Relaxation rate of a birth–death process with mate-limited reproduction

A count n = 0, 1, 2, … rises by one at rate b(n) = (n + 1) + n²/(n + 2) (stimulated and spontaneous emission + mate-limited reproduction) and falls by one at rate d(n) = 4n + 4 min(n, 1) (decay + service). Bound the generator's gap Δ, with no cut-off on n.

Bounds are rounded outwards (lower ones down, upper ones up), and the constant B in Hardy's inequality is rounded up. Percentages come from the printed bounds.

For any observable f, the differences f(n+1) − f(n) decay under a tridiagonal matrix whose row n is −d(n), a(n) = b(n) + d(n+1), −b(n+1). Constants drop out, so its lowest level is Δ. A positive trial vector with successive ratios v(n) gives Chen's Barta-type bound Δ ≥ inf κ(n), κ = a(n) − d(n)/v(n−1) − b(n+1)v(n).
With v = 1, κ = (2n² + 10n + 16)/[(n + 2)(n + 3)] for n ≥ 1, and runs 20/3, 7/3, 2.2, 32/15, 44/21, 29/14, …. Its infimum is the limit n → ∞, so Δ ≥ 2.
With v = 3/2, κ = (2n³ + 27n² + 85n + 102)/[6(n + 2)(n + 3)] for n ≥ 1, and runs 5.5, 3, 3.3, 109/30, 167/42, 121/28, …. Its least value is at n = 1, so Δ ≥ 3.

From π(n+1)/π(n) = b(n)/d(n+1), the equilibrium π runs 0.864, 0.108, 0.021, 0.0052, …, with median 0. Hardy's inequality gives Δ ≥ 1/(4B), where B is the largest product of a tail's probability and the resistance Σ1/(πb) between it and the median. From the unrounded π, the largest is 0.1365 × 1.158 for n ≥ 1. So Δ ≥ 1/(4 × 0.159) ≥ 1.57.

To force κ ≥ x, take p(n) = b(n+1)v(n) from the pivots p(n) = a(n) − x − b(n)d(n)/p(n−1):
n | b | d | a | p at x = 4.2, rounded down | at 4.3, up
0 | 1 | 0 | 9 | 4.8 | 4.7
1 | 7/3 | 8 | 43/3 | 6.24 | 6.07
2 | 4 | 12 | 20 | 8.1 | 7.8
3 | 5.8 | 16 | 25.8 | 10.1 | 9.61
4 | 23/3 | 20 | 95/3 | 12.2 | 11.5
5 | 67/7 | 24 | 263/7 | 14.5 | 13.3
6 | 11.5 | 28 | 43.5 | – | 15
7 | 121/9 | 32 | 445/9 | – | 16.5
8 | 15.4 | 36 | 55.4 | – | 17.5
9 | 191/11 | 40 | 675/11 | – | 17.4
10 | 58/3 | 44 | 202/3 | – | 14.2
11 | 277/13 | 48 | 953/13 | – | −3.01
As p(5) ≥ (5/4)b(6), continue with v = 5/4. Then κ(6 + j) − 4.2 ≥ (6j³ + 105j² + 463j + 136)/[20(j + 8)(j + 9)] ≥ 0, so Δ ≥ 4.2. The pivot −3.01 shows that a finite block has a level at or below 4.3, so Δ ≤ 4.3.

The same two tests, with x optimized:
pivots kept | tail v | Δ ≥ | Δ ≤ | width over the best upper bound | seconds
3 | 13/9 | 3.64 | 5.57 | 45% | 0.05
7 | 6/5 | 4.254 | 4.46 | 4.8% | 0.06
10 | 8/7 | 4.2685 | 4.314 | 1.1% | 0.06
13 | 11/10 | 4.27136 | 4.2803 | 0.21% | 0.05
16 | 11/10 | 4.27152 | 4.2733 | 0.042% | 0.04
20 | 11/10 | 4.27161 | 4.27180 | 0.0044% | 0.05
23 | 11/10 | 4.27163 | 4.27167 | <0.001% | 0.07

So 4.27163 ≤ Δ ≤ 4.27167, a width of under 0.001% of the upper bound. Hardy reaches 37% of that bound, and v = 3/2 reaches 70%. The test function n has ⟨b⟩/Var n ≈ 1.25/0.256, about 1.14 times that bound (uncertified).